Flux 0 or π in the Hubbard model on a chain with triangles and five sites per cell

Spin-½ electrons move on an infinite one-dimensional lattice with sites A, B, C, D and E in each cell. Each cell's bonds, with the far end's cell offset in brackets, are of four types:
  α: A–B
  β: A–E, A–E(1)
  γ: C–D
  δ: C–E, D–E
Coordination numbers are 3 for A, 1 for B, 2 for C and D, and 4 for E.

  H = −Σ_bonds t T_ij + Σ_sites U d_i,

with T_ij = Σ_σ (c†_iσ c_jσ + h.c.), n_i = n_i↑ + n_i↓ and d_i = n_i↑ n_i↓. Here t = 1 and U = 3. In a second model t has the opposite sign on D–E and A–E(1), in every cell. Which has the lower ground-state energy per site e, at n = 4/5, 1, 6/5, 8/5 and 9/5 electrons per site?

Bounds are rounded outwards (lower ones down, upper ones up). Gaps come from the printed numbers.

Only the product of signs around a ring matters. The mean diagonal element of the k-th power of the matrix −t_ij sums closed walks of k steps. For k = 2 to 5 it is 2.4, −1.2, 11.2 and −10 in the first model, and 2.4, 1.2, 11.2 and 10 in the second, so rings of three sites tell them apart.

Lower bounds come from Anderson's argument. In a symmetry-averaged state equivalent terms have equal means, so one cell of H − μ Σ n_i has the same mean as any cluster operator h with the same total coefficient for each type of term. That mean is at least the lowest level of h over all particle numbers, or the sum of these if several clusters share h. The equivalent sites are C ~ D. In the second model the symmetries may change signs of c, so within a type a hopping on a reversed bond counts with a minus sign. The coefficients are optimized on the sites A0 C0 D0 E0 (I) and A0 B0 E0 E1 (II), and then on A0 B0 E0 A1 C1 D1 E1, there with T_ij and S_i·S_j allowed on further pairs (S_i the spin at i), in 2 s a point. Sites are named by position, so B1 is site B of cell 1. Upper bounds are from matrix-product states of bond dimension up to 56. The gap between the two is given relative to the energy that the upper bound gains over uncorrelated sites, filled at random so as to minimize just the on-site terms.

For the first model at n = 6/5, with sites numbered from 1 as listed, the coefficients on four sites, at μ = 2.63, round to
  h on I = −0.2 T_14 − T_23 − 2(T_24 + T_34)/2 + 0.06 d_1 + 6(d_2 + d_3)/2 + 2.03 d_4 + 0.03 n_1 − 5.26(n_2 + n_3)/2 − 1.93 n_4.
  h on II = −T_12 − 1.8(T_13 + T_14)/2 + 2.94 d_1 + 3 d_2 + 0.97(d_3 + d_4)/2 − 2.66 n_1 − 2.63 n_2 − 0.7(n_3 + n_4)/2.
With 0, 1, 2, … electrons the lowest levels are about 0.00, −4.43, −8.16, −8.93, −9.073, −9.068, −8.82, −7.60, −6.23 on I; 0.00, −3.90, −6.90, −8.00, −8.291, −8.289, −8.23, −6.95, −5.07 on II. The proved minima give e ≥ [−9.0735 − 8.2915 + 2.63 × 6]/5 = −0.317. A separate certificate, not shown, has less rounded coefficients, and its own minima over all particle numbers give −0.316.

For the second, the coefficients on four sites, at μ = 2.39, round to
  h on I = −0.83 T_14 − T_23 − T_24 + T_34 − 0.05 d_1 + 3 d_2 + 3 d_3 + 2.85 d_4 − 0.21 n_1 − 2.39 n_2 − 2.39 n_3 − 2.27 n_4.
  h on II = −T_12 − 0.58 T_13 + 0.59 T_14 + 3.05 d_1 + 3 d_2 + 0.07 d_3 + 0.08 d_4 − 2.18 n_1 − 2.39 n_2 − 0.06 n_3 − 0.06 n_4.
The levels are about 0.00, −3.45, −6.84, −8.99, −10.420, −10.417, −10.411, −8.40, −5.72 on I; 0.00, −3.39, −5.84, −6.25, −6.300, −6.299, −6.278, −5.14, −3.18 on II. The proved minima give e ≥ [−10.4201 − 6.2998 + 2.39 × 6]/5 ≥ −0.476.

The table's other lower bounds, including all those on 7 sites, come from separate certificates that are not shown. Unless stated otherwise, what follows uses the better lower bound in each row.
n | model | lower bound, 4 sites | lower bound, 7 sites | upper bound | uncorrelated sites | gap
4/5 | first | −1.076 | −1.011 | −1.002 | 0 | 0.90%
4/5 | second | −0.916 | −0.840 | −0.807 | 0 | 4.1%
1 | first | −0.796 | −0.735 | −0.698 | 0 | 5.3%
1 | second | −0.796 | −0.735 | −0.698 | 0 | 5.3%
6/5 | first | −0.316 | −0.240 | −0.207 | 0.600 | 4.1%
6/5 | second | −0.476 | −0.411 | −0.402 | 0.600 | 0.90%
8/5 | first | 1.025 | 1.106 | 1.146 | 1.800 | 6.1%
8/5 | second | 0.814 | 0.931 | 0.952 | 1.800 | 2.5%
9/5 | first | 1.930 | 1.938 | 1.971 | 2.400 | 7.7%
9/5 | second | 1.849 | 1.870 | 1.895 | 2.400 | 5.0%

The second energy minus the first lies, at
  n = 4/5: between −0.840 + 1.002 = 0.162 and −0.807 + 1.011 = 0.204, so the first model is lower.
  n = 1: between −0.735 + 0.698 = −0.037 and −0.698 + 0.735 = 0.037, so these bounds do not decide. The energies are in fact equal: up to signs of c the second model reverses every t, and so does particle–hole conjugation.
  n = 6/5: between −0.411 + 0.207 = −0.204 and −0.402 + 0.240 = −0.162, so the second model is lower.
  n = 8/5: between 0.931 − 1.146 = −0.215 and 0.952 − 1.106 = −0.154, so the second model is lower.
  n = 9/5: between 1.870 − 1.971 = −0.101 and 1.895 − 1.938 = −0.043, so the second model is lower.
The 4-site bounds already decide n = 4/5, 6/5, 8/5 and 9/5. By continuity the two energies cross between n = 4/5 and 6/5.